Delsarte–Yudin bounds for 27 pure states on ℂP² with the soft-core repulsion 1/(1 + (r/0.7)³)

N = 27 pure states of a system with 3 levels act as classical particles. Unit vectors x and y have the distance r = √(1 − |⟨x,y⟩|²). The energy E sums 1/(1 + (r/0.7)³) over all 351 pairs, and E₀ is its minimum. Particles may coincide.

Bounds are rounded outwards (lower ones down, upper ones up). Gaps and the slack on the trial come from the printed bounds.

Write 1/(1 + (r/0.7)³) as f(t), with t = |⟨x,y⟩|². The zonal polynomials of ℂP² are P₁ = (3t − 1)/2, P₂ = (10t² − 8t + 1)/3, P₃ = (35t³ − 45t² + 15t − 1)/4, P₄ = (126t⁴ − 224t³ + 126t² − 24t + 1)/5, P₅ = (462t⁵ − 1050t⁴ + 840t³ − 280t² + 35t − 1)/6, … By the addition theorem, each structure factor S_k = 1 + (2/27) Σ_pairs P_k(t) is a sum of squares. For h = Σ c_k P_k,
E = 364.5 c₀ − 13.5 h(1) + Σ_pairs (f − h) + 13.5 Σ_(k≥1) c_k S_k,
so E₀ ≥ 364.5 c₀ − 13.5 h(1) if h ≤ f and c₁, c₂, … ≥ 0. Numerically f = 0.419 + 0.435 P₁ + 0.187 P₂ + 0.0246 P₃ − 0.0232 P₄ − 0.0216 P₅ − 0.0114 P₆ + … The negative P₄ term rules out h = f.

Linear programs find h, and interval arithmetic proves h ≤ f. The dual optimum (uncertified) gives a particle w partners at each contact point t, and its first negative S_k shows the least degree worth trying next.
degree | t (w) with w ≥ 0.01 | f(t) | lower bound | next S_k ≤ −0.002 (k ≤ 20) | seconds
1 | 0.308 (26) | 0.373 | 130.99 | S₂ = −3.5 | 0.04
2 | 0 (7.7), 0.438 (18.3) | 0.255, 0.449 | 137.298 | S₃ = −1.5 | 0.05
3 | 0 (6.8), 0.4 (18.8), 1 (0.5) | 0.255, 0.425, 1 | 137.508 | S₅ = −0.22 | 0.05
5 | 0.006 (7), 0.403 (18.5), 1 (0.48) | 0.257, 0.426, 1 | 137.524 | – | 0.04

The best of 300 descents puts the particles on 20 sites, to within r = 0.02: 7 sites holding 2 and 13 sites holding 1. Between sites t runs from 0 to 0.564. Its S_k start 0.0016, 0.021, 0.63, 3.4, 0.79, 1.3. Its verified energy gives 137.524 ≤ E₀ ≤ 137.901. Random positions average 147.159, so the correlation energy (the amount that the upper bound saves) is 9.258. Relative to the correlation energy, the gap is 75% at degree 1, 6.5% at 2, 4.2% at 3 and 4.1% at 5.

A short certificate is exactly
h = 0.41419 + 0.4161 P₁ + 0.157 P₂ + 0.0127 P₃,
with h ≤ f proved on 18 subintervals. It has h(1) = 0.99999 against f(1) = 1, so E₀ ≥ 137.472. Its slack on the trial is 0.429. From unrounded values, the S_k supply 37.6% of that, including S₁ (2.1%), S₂ (10.4%) and S₃ (25.1%). The table shares out the rest, assigning the trial's pairs to the nearest local minimum of f − h.
t | P₁, P₂, P₃ | f | h | pairs | share of slack
0 | −0.5, 0.333, −0.25 | 0.25540 | 0.25530 | 104 | 24.3%
0.4 | 0.1, −0.2, 0.01 | 0.42463 | 0.42453 | 240 | 38.1%
1 | 1, 1, 1 | 1.00000 | 0.99999 | 7 | under 0.1%

The same h gives E₀ ≥ 0.207095N² − 0.499995N for every N.
N | lower | trial's sites × occupancy | upper
25 | 116.934 | 3×2 + 19×1 | 117.338
26 | 126.996 | 5×2 + 16×1 | 127.423
27 | 137.472 | 7×2 + 13×1 | 137.901
28 | 148.362 | 6×2 + 16×1 | 148.879
29 | 159.667 | 9×2 + 11×1 | 160.133

Must particles come close? If all pairs have r ≥ r₀, h ≤ f is only needed there, and degree 20 gives E ≥ 137.601 for r₀ = 0.1, E ≥ 137.768 for r₀ = 0.2 and E ≥ 137.952 for r₀ = 0.3. The last exceeds the upper bound, so every ground state has a pair with r < 0.3.